Casimir bounds for Cr₁₀ as a 10-site fragment of the honeycomb lattice

All 10 sites are Cr³⁺ (s = 3/2). H = Σ J Sᵢ·Sⱼ over 9 bonds (model values, cm⁻¹):
J = 16 on 1–3, 3–4, 4–5, 4–7, 6–7, 7–8, 8–10
J = 12 on 1–2, 9–10
Bound E₀, the lowest of its 1,048,576 energies, by splitting H into solvable pieces.

Bounds are rounded outwards (lower ones down, upper ones up). Gaps, the slack and its shares come from the printed numbers.

If H is a sum of pieces, E₀ is at least the sum of their lowest eigenvalues. S(A) sums the spins on the sites A, so S(A)² = Σ s(s+1) + 2Σ Sᵢ·Sⱼ. Two such spins of sizes a and b, coupled to c (written a ⊗ b → c), have S(A)·S(B) = [c(c+1) − a(a+1) − b(b+1)]/2. Images are under (1 10)(2 9)(3 8)(4 7)(5 6).

Minimizing each bond, E₀ ≥ −2×12×(3/2)×(3/2 + 1) − 7×16×(3/2)×(3/2 + 1) = −510. That would need S₄·S(3,5,7) = −3×3.75 = −11.25, below its minimum −8.25.

A star is a site with some of its neighbours. A linear program shares the couplings among stars:
  8 S₄·S(3,5,7) ≥ −8×(3/2)×(9/2 + 1) = −66; likewise S₇·S(4,6,8)
  12 S₁·S(2,3) ≥ −12×(3/2)×(3 + 1) = −72; likewise S₁₀·S(8,9)
  8 S₄·S(3,5) ≥ −8×(3/2)×(3 + 1) = −48; likewise S₇·S(6,8)
  4 S₁·S₃ ≥ −4×(3/2)×(3/2 + 1) = −15; likewise S₈·S₁₀
Pairs in several pieces get their full J: 12 + 4 = 16 on 1–3; 2×8 = 16 on 3–4, 4–5, 4–7 (and pairs equivalent by symmetry). So E₀ ≥ −2×66 − 2×72 − 2×48 − 2×15 = −402.

Any state's mean energy bounds E₀ from above. A collinear state with 2, 3, 5, 7, 10 down satisfies every bond and gives −7×36 − 2×27 = −306. In a coupled state Sᵢ acts as gᵢS(A) (projection theorem), with g = 1 at first. Joining A to B adds the energy K times the product S(A)·S(B), where K = Σ J gᵢgⱼ over the bonds between them:
  Align S(2,3) to 3: g = 1/2.
  Align S(4,6) to 3: g = 1/2.
  Align S(5,7) to 3: g = 1/2.
  Align S(8,9) to 3: g = 1/2.
  S₁ with S(2,3), 3/2 ⊗ 3 → 3/2: product (3.75 − 3.75 − 12)/2 = −6, K = 12×(1/2) + 16×(1/2) = 14, energy −84; g scales by (3.75 − 6)/3.75 = −3/5 and 8/5.
  S(1,2,3) with S(5,7), 3/2 ⊗ 3 → 9/2: product (24.75 − 3.75 − 12)/2 = 4.5, K = 0, energy 0; g scales by (3.75 + 4.5)/24.75 = 1/3 and 2/3.
  S(8,9) with S₁₀, 3 ⊗ 3/2 → 3/2: product (3.75 − 12 − 3.75)/2 = −6, K = 16×(1/2) + 12×(1/2) = 14, energy −84; g scales by (12 − 6)/3.75 = 8/5 and −3/5.
  S(4,6) with S(8,9,10), 3 ⊗ 3/2 → 9/2: product (24.75 − 12 − 3.75)/2 = 4.5, K = 0, energy 0; g scales by (12 + 4.5)/24.75 = 2/3 and 1/3.
  S(1,2,3,5,7) with S(4,6,8,9,10), 9/2 ⊗ 9/2 → 0: product (0 − 24.75 − 24.75)/2 = −24.75, K = 2×16×(4/15)×(1/3) + 3×16×(1/3)×(1/3) = 368/45, energy −202.4.
So E₀ ≤ −2×84 − 202.4 = −370.4, with S = 0.

method | certified E₀ | relative gap to −380.12
9 bonds | ≥ −510.00 | 34%
+ 12 stars | ≥ −402.00 | 5.8%
+ mixtures of S(A)², S(B)², S(A)·S(B) (0.8 s) | ≥ −402.00 | 5.8%
SDP, ⟨O†O⟩ ≥ 0 for O linear in the spins (25 moments, <0.1 s) | ≥ −510.01 | 34%
SDP, O quadratic (560 moments, 0.4 s) | ≥ −381.39 | 0.33%
collinear | ≤ −306.00 | 19%
coupled | ≤ −370.40 | 2.6%
matrix-product state (73 multiplets kept, S = 0, 0.8 s) | ≤ −380.12 | 0

Uncertified ⟨Sᵢ·Sⱼ⟩, averaged over images, in the matrix-product state (coupled state in brackets): −3.05 (−3.00) on 1–2, −2.85 (−3.00) on 1–3, −2.61 (−2.20) on 3–4, −2.96 (−2.75) on 4–5, −2.35 (−2.75) on 4–7. The last split's slack, −380.12 + 402 = 21.88, divides among its pieces by how far their means in that state (from unrounded correlations) exceed their minima:
piece | mean | minimum | share with images
4 S₁·S₃ | −11.4 | −15 | 33%
8 S₄·S(3,5) | −44.56 | −48 | 31%
8 S₄·S(3,5,7) | −63.37 | −66 | 24%
12 S₁·S(2,3) | −70.75 | −72 | 11%
Rounding makes the shares total 99%.